Rydberg blockade on a 7-site patch of the kagome lattice, at detuning Δ = −1

7 atoms sit on a triangular grid of spacing 1 (dots are empty):
   .   .   1
 .   2   3
   .   4   .
 5   6   7
A radius of 1.3 blockades 8 pairs: 1–3, 2–3, 2–4, 3–4, 4–6, 4–7, 5–6, 6–7. No such pair may be doubly excited. In units of half the Rabi frequency, H = −Σ σˣᵢ − Δk on the allowed configurations, where k counts excited atoms and Δ = −1. Bound the lowest energy E₀.

Bounds, including those on Hψ/ψ, ⟨k⟩ and the cliques' levels, are rounded outwards (lower ones down, upper ones up). Widths come from the printed bounds.

Keeping the blockade only inside the cliques {1,3}, {2}, {4,6,7}, {5} enlarges the space, which can only lower the energy. Each clique is then a superatom whose drive grows as √size, with lowest level −(−1 + √(1 + 4×3))/2 > −1.303, −(−1 + √(1 + 4×2))/2 = −1 and −(−1 + √(1 + 4×1))/2 > −0.619, so E₀ ≥ −1.303 − 1 − 2×0.619 = −3.541.

Off-diagonal elements are ≤ 0, so E₀ ≥ min Hψ/ψ for any ψ > 0 (Barta). The N(k) configurations with k excitations leave at most F(k) atoms free to be excited. Take ψ = 0.52ᵏ. Then Hψ/ψ (last column) is lowest for an excited set that leaves the most free:
k | N | such a set | its free atoms | F | −k/0.52 + k − 0.52F ≥
0 | 1 | {} | {1…7} | 7 | −3.64
1 | 7 | {1} | {2,4,5,6,7} | 5 | −3.53
2 | 13 | {1,2} | {5,6,7} | 3 | −3.41
3 | 7 | {1,2,5} | {7} | 1 | −3.29
4 | 1 | {1,2,5,7} | {} | 0 | −3.7
So this ψ gives E₀ ≥ −3.70. From above, ψ = 0.45ᵏ weights the rows by N×0.2025ᵏ ≈ 1, 1.42, 0.533, 0.0581, 0.00168. The unrounded weights give ⟨k⟩ ≥ 0.885, so E₀ ≤ −(−1 + 2/0.45)⟨k⟩ ≤ −3.04.

Now let ψ be any function of k. Barta gives E₀ ≥ −3.51 if every ratio r(k) = ψ(k+1)/ψ(k) has F(k)r(k) ≤ 3.51 + k − k/r(k−1). Rounding each down:
  r(0) = 3.51/7 → 0.501
  r(1) = (3.51 + 1 − 1/0.501)/5 → 0.502
  r(2) = (3.51 + 2 − 2/0.502)/3 → 0.508
  r(3) = (3.51 + 3 − 3/0.508)/1 → 0.604
and finally 3.51 + 4 − 4/0.604 ≈ 0.89 ≥ 0. This is a tridiagonal eigenproblem with squared off-diagonals (k+1)F(k) = 7, 10, 9, 4. Rayleigh's upper bound replaces F(k) by its mean (k+1)N(k+1)/N(k), giving 7, 2²×13/7 ≈ 7.43, 3²×7/13 ≈ 4.85, 4²×1/7 ≈ 2.29.

Or each excited atom brings its own factor:
atoms | neighbours | factor | true occupation ≈
1, 5 | 1: {3} | 0.6 | 0.21
2, 7 | 2: {3,4} | 0.5 | 0.17
3, 6 | 3: {1,2,4} | 0.38 | 0.08
4 | 4: {2,3,6,7} | 0.33 | 0.06
Of the 29 configurations, none is worse than the first of these three:
  {1,4,5} excited, none free: 3 − 2/0.6 − 1/0.33 ≥ −3.364
  {1,2,5,7} excited, none free: 4 − 2/0.6 − 2/0.5 ≥ −3.334
  {1,2,6} excited, none free: 3 − 1/0.6 − 1/0.5 − 1/0.38 ≥ −3.299
So E₀ ≥ −3.364, against −3.70 with one factor.

Barta's and Rayleigh's bounds, each optimized separately, with parameters counted after symmetry and widths relative to the 3.1115 that driving provably gains:
  ψ(k), from the two tridiagonal eigenvalues (4 parameters): [−3.5023, −3.0554], 14%
  a factor per excited atom (4 parameters): [−3.3001, −3.1091], 6.1%
  × a function of k (7 parameters): [−3.1631, −3.1102], 1.7%
  × a factor per free atom (9 parameters): [−3.1188, −3.1114], 0.24%
  × pair factors at distance 2 in the blockade graph (12 parameters): [−3.1149, −3.1115], 0.11%
  eigenvector (all 29 configurations): [−3.1116, −3.1115]

Elsewhere ψ(k) gives [−1.58, −1.49] at Δ = −4, [−4.97, −4.21] at Δ = 0, [−9.98, −9.16] at Δ = 2 and [−80.21, −80.11] at Δ = 20. For large Δ the ends approach −4Δ − 4/Δ and −4Δ − 2.29/Δ.